Randomly frozen atoms in a harmonic three-leg ladder: the zero-point energy

Atoms of mass 1 on the infinite three-leg ladder (A sites on the middle leg, B sites on the outer two) have one displacement x each. An A site (1/3 of all) has 2 middle bonds and 2 rung bonds, and a B site has 2 outer bonds and 1 rung bond. A bond costs ½K(x_i − x_j)², with K = 2 (middle), 1 (outer) and 2 (rung), and each site has a tether x². Independently, with probability 1/3, each B atom is frozen in place.
Bound the quantum ground-state energy per atom, e, with ħ = 1.

Bounds and ranges are rounded outwards (lower ends down, upper ends up). Gaps come from the printed bounds.

Let ξ = 1 or 0 be the factor on a B atom's inverse mass, so that ξ_k = ⟨ξᵏ⟩ = 2/3 for every k ≥ 1. With D the force-constant matrix in mass-weighted coordinates, e = ½ tr √D per atom. This is 1.313 to 1.314 if every ξ = 1. It is jointly concave in the ξ's and, as a trace norm, jointly convex in their square roots. By Jensen's inequality, the uniform crystal with ξ = 2/3 gives e ≤ 1.167, and that with ξ = 4/9 = ⟨√ξ⟩² gives e ≥ 1.047.

At most μ₀ = 7/9 mode per atom can have ω > 0. The moments μ_k = tr Dᵏ per atom are sums over closed walks on the atoms. Staying has the weight 10/m on A and 6/m on B, and stepping along a bond −K/m. Using one B atom j times brings a factor ξ_j:
μ₁ = 10/3 + 4ξ₁ = 6
μ₂ = 36 + (16/3)ξ₁ + 24ξ₂ + (4/3)ξ₁² = 1516/27
μ₃ = 1240/3 + 80ξ₁ + 48ξ₂ + 144ξ₃ + 24ξ₁ξ₂ = 1816/3
μ₄ = 14896/3 + 1152ξ₁ + (1984/3)ξ₂ + 64ξ₁² + 384ξ₃ + (64/3)ξ₁ξ₂ + 864ξ₄ + 192ξ₁ξ₃ + (292/3)ξ₂² + (8/3)ξ₁²ξ₂ = 581056/81

Now 2e sums ω over the modes, and μ_k sums ω²ᵏ. By Hölder's inequality, e ≤ ½√(μ₀μ₁) ≤ 1.0802 and e ≥ ½√(μ₁³/μ₂) ≥ 0.9806. Polynomials that are nonnegative for ω ≥ 0 and have no odd power beyond ω, summed over the modes, do better:
(ω − 3)⁴(ω² + 12ω + 45) = ω⁶ − 45ω⁴ + 1215ω² − 3888ω + 3645 ≥ 0, so 7776e ≤ 3645μ₀ + 1215μ₁ − 45μ₂ + μ₃, or e ≤ 1.0550.
ω(ω − 3)⁴(ω³ + 12ω² + 52.2ω + 86.4) = ω⁸ − 37.8ω⁶ + 567ω⁴ − 5103ω² + 6998.4ω ≥ 0, so 13996.8e ≥ 5103μ₁ − 567μ₂ + 37.8μ₃ − μ₄, or e ≥ 1.0352.

Such polynomials with n double roots need the moments up to μ_2n, and the best roots are Gauss nodes. The moments are exact, from an expansion in the fluctuations of ξ with the listed number of terms.
n | μ_2n/μ_(2n−1) | terms | e ≥ | e ≤ | gap/upper bound | seconds from n − 1 to n
2 | 11.9 | 242 | 1.0426 | 1.0532 | 1.0% | 0.003
3 | 13.1 | 819 | 1.04983 | 1.05148 | 0.16% | 0.006
4 | 13.7 | 2487 | 1.051040 | 1.051321 | 0.027% | 0.008
5 | 13.9 | 7106 | 1.051253 | 1.051301 | 0.0046% | 0.02
6 | 14.1 | 19597 | 1.051289 | 1.051298 | 0.00086% | 0.05
In all, 1.051289 ≤ e ≤ 1.051298.

At other probabilities, with n = 10:
probability | μ₁ | μ₂ | e ≥ | e ≤
0.1 | 104/15 | 63.48 | 1.234946 | 1.234947
0.25 | 19/3 | 58.75 | 1.116996 | 1.116997
0.5 | 16/3 | 51 | 0.919542 | 0.919543
0.75 | 13/3 | 521/12 | 0.721048 | 0.721049
0.9 | 56/15 | 2921/75 | 0.601473 | 0.601474